Weighted cluster bounds for the attractive Hubbard model on a chain with four-rings and three sites per cell at n = 1

Spin-½ electrons move on an infinite one-dimensional lattice with sites A, B and C in each cell. Each cell's bonds, with the far end's cell offset in brackets, are of three types:
  α: A–B, A–C
  β: A–A(1)
  γ: B–C(1)
Coordination numbers are 4 for A, and 2 for B and C.

  H = −Σ_bonds t T_ij + Σ_sites (U/2) q_i²,

with T_ij = Σ_σ (c†_iσ c_jσ + h.c.) and q_i = n_i − 1. Here t = 1 and U = −6. There is n = 1 electron per site, and e is the ground-state energy per site. How well do clusters of 2 to 7 sites, and stars, bound e from below?

Bounds are rounded outwards (lower ones down, upper ones up), and levels are rounded down unless marked “about”. Unless stated otherwise, gaps and percentages come from the printed numbers.

Single bonds. Sharing each site's terms equally among its bonds writes H as a sum of two-site operators h.
  α, 2 per cell (1 = A, 2 = B): h = −T_12 − 0.75 q_1² − 1.5 q_2². With N = 0 to 4 electrons the lowest levels are −2.25, −1.125 − 0.125√73 ≥ −2.1931, −1.125 − 0.125√337 ≥ −3.4197, −1.125 − 0.125√73 ≥ −2.1931 and −2.25.
  β, 1 per cell (1 = A, 2 = A): h = −T_12 − 0.75(q_1² + q_2²). The levels are −1.5, −1.75, −0.75 − 0.25√73 ≥ −2.8861, −1.75 and −1.5.
  γ, 1 per cell (1 = B, 2 = C): h = −T_12 − 1.5(q_1² + q_2²). The levels are −3, −2.5, −4, −2.5 and −3.
The minima add, so e ≥ [2 × (−3.4197) − 2.8861 − 4]/3 ≥ −4.5752.

Stars. Give each site its own terms and half of each of its bonds. Its neighbours then enter through a single orbital 2, with hopping ½√(Σt²).
  A: Σt² = 4 × 1², so h = −T_12 − 3 q_1², with lowest levels −3, −1.5 − 0.5√13 ≥ −3.3028, −4, −1.5 − 0.5√13 ≥ −3.3028 and −3 for N = 0 to 4.
  B and C: Σt² = 2 × 1², so h = −√0.5 T_12 − 3 q_1², with lowest levels −3, −1.5 − 0.5√11 ≥ −3.1584, −1.5 − 0.5√17 ≥ −3.5616, −1.5 − 0.5√11 ≥ −3.1584 and −3 for N = 0 to 4.
So e ≥ [−4.0000 + 2 × (−3.5616)]/3 ≥ −3.7078.

Upper bounds come from trial states. Uncorrelated sites, filled at random so as to minimize just the on-site terms, have energy −3. A BCS state (on-site pair amplitudes up to 0.45) gives e ≤ −3.4107. Matrix-product states of bond dimension 16, 40 and 100 give e ≤ −3.4784, −3.4851 and −3.4856. A gap is the distance from a lower bound to −3.4856, relative to the energy −3 + 3.4856 = 0.4856 gained over the uncorrelated sites.

Anderson's clusters. Averaging a ground state over the lattice's symmetries keeps its energy and gives equivalent terms equal means. The equivalent sites are B ~ C. So if a cluster operator h has the same total coefficient, for each type of term, as one cell of H, then 3e = ⟨h⟩, which is at least the lowest level λ of h over all sectors of particle number and Sᶻ. Particle–hole symmetry makes a chemical potential unnecessary. A cluster's means refer to the lowest state of h, or to a mixture if there are several. Several clusters (I, II, …) may share h, and then their λ add. In equal sharing, each of them counts once for every symmetric copy that it has per cell. The table gives the lower bound on e when each total is shared equally, and when the shares are optimized. Sites are named by position, so B1 is site B of cell 1.
row | sites | shape | bonds | largest sector | equal weights | optimized | gap | seconds
(a) | A0 B0 C1; A0 B0 A1 | path; path | 1α 1γ; 1α 1β | 9 | −4.0100 | −3.8981 | 85% | 0.1
(b) | A0 B0 A1 C1 | 4-ring | 2α 1β 1γ | 36 | −3.6722 | −3.6722 | 38% | <0.1
(c) | A0 B0 C0 A1 C1 | 4-ring, one dangling site | 3α 1β 1γ | 100 | −3.7036 | −3.6336 | 30% | 0.1
(d) | A0 B0 C0 A1 B1 C1 | 4-ring, two dangling sites | 4α 1β 1γ | 400 | −3.7665 | −3.6270 | 29% | 0.2
(e) | A0 B0 A1 B1 C1 A2 | 4-ring, two dangling sites | 3α 2β 1γ | 400 | −3.6631 | −3.5410 | 11% | 0.5
(f) | A0 B0 A1 B1 C1 A2 C2 | two 4-rings | 4α 2β 2γ | 1225 | −3.5717 | −3.5198 | 7.0% | 0.6
With equal weights (c) and (d) each lose to some smaller cluster. Optimized, (e) with 6 sites beats every equal-weight row.

Number the sites as listed, from 1. Row (a) has bonds α 12, γ 23 in I and α 12, β 13 in II. Its optimized weights round to
  h on I = −0.88 T_12 − T_23 + 0.16 q_1² − 4.02 q_2² − 0.83 q_3².
  h on II = −1.12 T_12 − T_13 − 3.41 q_1² + 0.25 q_3² − 1.15 q_2².
With 0, 1, 2, … electrons the lowest levels are about −4.69, −5.07, −5.856, −5.856, −5.856, −5.07, −4.69 on I; −4.31, −4.87, −5.838, −5.837, −5.838, −4.87, −4.31 on II. The proved minima give e ≥ [−5.8564 − 5.8379]/3 = −3.8981.

Row (d) has bonds α 12 13 45 46, β 14, γ 26. Its optimized weights round to
  h = −1.63(T_12 + T_46)/2 − 0.37(T_13 + T_45)/2 − T_14 − T_26 − 3(q_1² + q_4²)/2 − 5.89(q_2² + q_6²)/2 − 0.11(q_3² + q_5²)/2.
The levels are about −9.00, −9.08, −10.52, −10.49, −10.866, −10.83, −10.881, −10.83, −10.866, −10.49, −10.52, −9.08, −9.00. The proved minimum gives e ≥ −10.8809/3 ≥ −3.6270.

Row (e) has bonds α 12 34 35, β 13 36, γ 25. Its optimized weights round to
  h = −0.57 T_12 − 0.37 T_34 − 1.06 T_35 − 0.59 T_13 − 0.41 T_36 − T_25 − 0.04 q_1² − 2.99 q_3² + 0.03 q_6² − 2.74 q_2² − 0.14 q_4² − 3.12 q_5².
The levels are about −9.00, −9.30, −10.27, −10.33, −10.623, −10.619, −10.623, −10.619, −10.623, −10.33, −10.27, −9.30, −9.00. The proved minimum gives e ≥ −10.6228/3 ≥ −3.5410.

Row (f) has bonds α 12 34 35 67, β 13 36, γ 25 47. In its certificate, h is the sum over rows of the coefficient times the average of the operators.
operators | equal share | mean at equal shares (uncertified) | optimized coefficient, rounded
T_ij on α bonds, total −2:
  T_12, T_67 | 1/2 | 0.81 | −0.54
  T_34, T_35 | 1/2 | 0.61 | −1.46
q_i² on A, total −3:
  q_1², q_6² | 2/3 | 0.86 | 0.04
  q_3² | 1/3 | 0.79 | −3.04
q_i² on B and C, total −6:
  q_2², q_7² | 1/2 | 0.88 | −2.5
  q_4², q_5² | 1/2 | 0.90 | −3.5
The terms that leave no choice add −(T_13 + T_36)/2 − (T_25 + T_47)/2.
The levels are about −9.00, −9.28, −10.06, −10.14, −10.40, −10.42, −10.559, −10.543, −10.559, −10.42, −10.40, −10.14, −10.06, −9.28, −9.00. The proved minimum gives e ≥ −10.5592/3 ≥ −3.5198. Equal weights let ⟨T_12⟩ exceed ⟨T_34⟩ by 0.20, and the optimum brings both to about 0.56.

Reweighting (f) gains 0.0519, or 60% of its gap at equal weights. By the unrounded bounds of separate runs, reweighting only q_i² gives 60% of that gain and only T_ij gives 8%.

The gap 0.0342 of (f) splits among the terms of H by the difference of their uncertified means:
term | coefficient per site | mean in the bound | in the best trial state | part of the gap
T_ij on α bonds | −2/3 | 0.55707 | 0.59909 | −0.0280
T_ij on β bonds | −1/3 | 0.75451 | 0.53508 | 0.0731
T_ij on γ bonds | −1/3 | 0.82144 | 0.80641 | 0.0050
q_i² on A | −1 | 0.83466 | 0.84717 | −0.0125
q_i² on B and C | −2 | 0.89418 | 0.89595 | −0.0035
These approximate parts add up to 0.0341.

Result: −3.5198 ≤ e ≤ −3.4856, a gap of 7.0%. The lower bound comes from row (f), as worked above. The best mean-field energy found, −3.4107, is too high by 0.0749 to 0.1091.